Two unequal rooms joined by one door

The hard box 0 < x < 15, 0 < y < 11 has a thin hard wall at x = 9, open for 0 < y < 9. Bound the lowest levels of the continuum −∇².

Bounds, including those on the lowest level's shift, are rounded outwards (lower ones down, upper ones up). Gaps, percentages and the shift come from the printed numbers.

Without the wall, the first levels are 346π²/27225 = 0.1254 and 709π²/27225 = 0.2570. With the door shut, the first is 202π²/9801 = 0.20341. At energy E, the mode sin qy with q = mπ/11 has κ = √(q² − E), and with unit value at the wall and zero at both ends, its slope drops there by D = κ(coth 9κ + coth 6κ).

Weinstein's method lowers the levels by relaxing ψ = 0 on the wall to the single condition ∫gψ dy = 0. Take g = 6 on (9, 9.25) and 1 on (9.25, 11), so that G = ∫g sin qy dy = [6 cos(9q) − 5 cos(37q/4) − cos(11q)]/q. At E = 0.134:

m | κ | D | G | G²/D ≤
1 | 0.228983i | −0.07647 | 1.1935 | −18.62
2 | 0.4385 | 0.8819 | −2.120 | 5.10
3 | 0.77466 | 1.549 | 2.580 | 4.30
4 | 1.08216 | 2.1643 | −2.4966 | 2.88
5 | 1.3803 | 2.761 | 1.929 | 1.35
6 | 1.674 | 3.348 | −1.055 | 0.34
7 | 1.9654 | 3.931 | 0.122 | 0.01
8 | 2.2553 | 4.511 | 0.622 | 0.09
9 | 2.544 | 5.088 | −0.994 | 0.20
10 | 2.8324 | 5.665 | 0.924 | 0.16

The later terms add at most 2.14, for a total of at most −2.05. A negative total means that the constraint removes the one level below E, so λ₁ ≥ 0.134. From above, let ψ solve −∇²ψ = Eψ in each room. Across the door it is piecewise linear, with 0 at the ends and 2 at 4.5 and 1 at 8.5. Its transform is F = [25/36 sin(9q/2) + 7/4 sin(17q/2) − 2 sin(9q)]/q². At E = 0.139:

m | κ | D | F | F²D ≤
1 | 0.23965i | −0.1271 | 8.962 | −10.20
2 | 0.43274 | 0.8707 | 1.4176 | 1.75
3 | 0.7714 | 1.543 | −1.311 | 2.66
4 | 1.080 | 2.160 | 0.296 | 0.19
5 | 1.3785 | 2.757 | −0.584 | 0.95
6 | 1.6725 | 3.345 | 0.584 | 1.15
7 | 1.964 | 3.928 | 0.030 | 0.01
8 | 2.254 | 4.508 | −0.299 | 0.41
9 | 2.543 | 5.086 | 0.225 | 0.26
10 | 2.8316 | 5.663 | −0.271 | 0.42

The later terms add at most 1.95, for a total of at most −0.45. This has the sign of ∫|∇ψ|² − Eψ², so λ₁ ≤ 0.139. With several functions of each kind the sums become matrices, whose negative eigenvalues count the levels. The first row below starts afresh, with a constant g on each piece of wall and a single hat function in each door, and later rows subdivide these, most finely near the wall's tips.

functions g, ψ | λ₁ | λ₂ | λ₃ | λ₄ | λ₁'s gap/shift | time
1, 1 | 0.132 to 0.145 | 0.2595 to 0.2634 | 0.393 to 0.444 | 0.4786 to 0.4818 | 19% | 0.2 s
4, 3 | 0.1352 to 0.1381 | 0.2603 to 0.2617 | 0.399 to 0.427 | 0.4793 to 0.4804 | 4.3% | 0.2 s
7, 7 | 0.13543 to 0.13586 | 0.2604 to 0.2606 | 0.3997 to 0.4026 | 0.4794 to 0.4797 | 0.63% | 0.2 s
14, 15 | 0.135497 to 0.135545 | 0.2604 to 0.2605 | 0.3998 to 0.4003 | 0.4794 to 0.4795 | 0.071% | 0.4 s

The shift of λ₁ from the shut room is 0.06786 to 0.06792, and the table divides by the first. That is 87% of what removing the wall would give, with 82% of it open.